Onsager's bound for 27 line charges in a round harmonic trap

27 classical line charges (or point vortices) move in a plane: 20 of kind A (charge q = 1, stiffness s = 1), 4 of kind B (charge q = 3, stiffness s = 2) and 3 of kind C (charge q = 1, stiffness s = 6). A pair at distance r has the energy −qq′ ln r, and the trap gives each particle qsρ²/2, where ρ is its distance from the centre. A charge 10 of the same sign is fixed at the centre. Enclose the lowest energy E₀.

Bounds are rounded outwards (lower ones down, upper ones up). Percentage gaps come from the printed bounds.

Onsager's idea is to smear each charge over a disc of radius a. By Newton's theorem that can only lower the repulsions, and it adds the self-energy q²(1/8 − ½ ln a). The result is a charged fluid, whose energy is convex in its density, so it can't lie below the fluid's equilibrium.

The fluid. A layer that encloses the charge y balances at ρ² = y/s, and adds (y/2)(1 − ln(y/s)) per unit charge, whose integral is y²(3/8 − ¼ ln(y/s)). Stiffer kinds lie inside, with empty gaps between them.
kind | y | ρ | energy
C | 10 to 13 | 1.291 to 1.472 | 5.978
B | 13 to 25 | 2.55 to 3.536 | −144.561
A | 25 to 45 | 5 to 6.708 | −899.174
The total is −1037.757.

Smearing also raises a particle's trap energy by (1/4)qsa². The two costs are least at a² = q/s, when the disc has the fluid's density, and then total q²(3/8 − ½ ln a). The table uses the unrounded a.
kind | a | cost each | cost in all
A | 1 | 0.375 | 7.500
B | 1.2247 | 2.4627 | 9.851
C | 0.4082 | 0.82294 | 2.469
Subtracting 19.820 gives E₀ ≥ −1057.58.

The best of 300 numerical descents gives −1057.58 ≤ E₀ ≤ −1050.05. Its particles lie at these ρ:
kind | fluid | crystal | 2a | median distance to the nearest particle of any kind
A | 5.00–6.71 | 20 at 5.73–5.99 | 2.00 | 1.75
B | 2.55–3.54 | 4 at 2.94–2.96 | 2.45 | 2.22
C | 1.29–1.47 | 3 at 1.39–1.41 | 0.82 | 2.12

Overlapping discs account for 0.2% of the gap (uncertified, from unrounded values): 16 AA pairs within 2.00, the closest at 1.63. The rest is the smeared crystal's energy above the fluid's. Relative to Σq² = 59, the gap is 13%. Other shapes, each at its best size, do no better:
smearing | lower bound | gap
hollow rings | −1060.5 | 18%
Gaussian clouds | −1058.72 | 15%
discs of one radius, 0.976 | −1060.7 | 18%